Extinction rate of a population with double branching and pair reproduction

Each site of an infinite chain is empty (0) or holds a particle (1). Strings of adjacent sites change as follows:
1 → 0 at rate 1
010 → 111 at rate 0.25
110 → 111 and 011 → 111 at rate 0.5 each
Bound the gap α above the empty state: the supremum of the rates at which the mean particle number decays exponentially from every finite start.

Bounds are rounded outwards (lower ones down, upper ones up). Percentages come from the printed bounds.

Let [w] count the occurrences of a pattern w, with * for any site, and let a prime denote the expected rate of change. Empty sites can be eliminated, as in [10] = [1] − [11]. Then
[1]′ = −0.5[1] − 0.5[111]
[11]′ = 0.5[1] − 2[11] + 0.5[1*1] − [111] + 0.25[1*11] + 0.25[11*1] − 0.5[1111]
[1*1]′ = 0.25[1] + 0.5[11] − 2[1*1] − 0.75[111] + 0.5[1**1] − 0.25[1*11] − 0.25[11*1] + 0.25[1**11] − 0.25[1*111] + 0.25[11**1] − 0.25[111*1]
[111]′ = 0.25[1] + 0.5[11] + 0.5[1*1] − 4.25[111] + 0.5[1*11] + 0.5[11*1] − [1111] + 0.5[11*11] − 0.5[11111]

Lower bounds. These equations need not close. It is enough to find a combination F, at least a multiple of the particle number, with F′ ≤ −γF in every finite configuration; then α ≥ γ.
- F = [1] has F′ = −0.5[1] − 0.5[111]. On the configurations 1, 11, 101, 111, 1001, 1011, 1101, 1111, −F′/F is 0.50, 0.50, 0.50, 0.67, 0.50, 0.50, 0.50, 0.75. In general −F′ − 0.5F = 0.5[111] ≥ 0, so α ≥ 0.5.
- F = 20[1] − [11] − [1*1] − 2[111] = 16[1] + 3[01] + [001] + 3[011] has F′ = −11.25[1] + 0.5[11] + 0.5[1*1] + 0.25[111] − 0.5[1**1] − [1*11] − [11*1] + 2.5[1111] − 0.25[1**11] + 0.25[1*111] − 0.25[11**1] − [11*11] + 0.25[111*1] + [11111]. On the configurations 1, 11, 101, 111, 1001, 1011, 1101, 1111, −F′/F is 0.56, 0.56, 0.56, 0.58, 0.58, 0.59, 0.59, 0.59. In general −F′ − 0.56F = 0.05[1] + 0.06[11] + 0.06[101] + 0.93[111] + 0.5[1001] + 1.5[1011] + 1.5[1101] + 0.25[10011] + 0.25[11001] + 1.5[11011] ≥ 0, so α ≥ 0.56.

Upper bounds. Ending the process once its particles span more than 3 sites only speeds the decay. The shapes 1, 11, 101, 111 then have the generator G = [[−1.25,0,0,0.25], [2,−3,0,1], [2,0,−2.5,0], [0,2,1,−4]]. The vector f = (5, 8, 6, 7) has −Gf = (4.5, 7, 5, 6) ≤ 0.900f, so α ≤ 0.900. Widths 2, 4, 6, 9, 12 with f optimized give 1.25, 0.723, 0.608, 0.5781, 0.57505 (the last in 4 s).

An F with F′ ≥ −γF likewise gives α ≤ γ. Linear programs over the patterns up to each length, verified in integers, give:
length | α ≥ | α ≤ | seconds
1 | 0.500 | 1.00 | 0.2
2 | 0.500 | 0.720 | 0.2
3 | 0.5707 | 0.625 | 0.2
4 | 0.5739 | 0.597 | 0.2
5 | 0.57460 | 0.5838 | 0.3
6 | 0.57471 | 0.5787 | 0.7
8 | 0.57473 | 0.57549 | 10

So 0.57473 ≤ α ≤ 0.57505, a width of 0.056% of the upper bound. Counts of single sites reach 87% of the upper bound.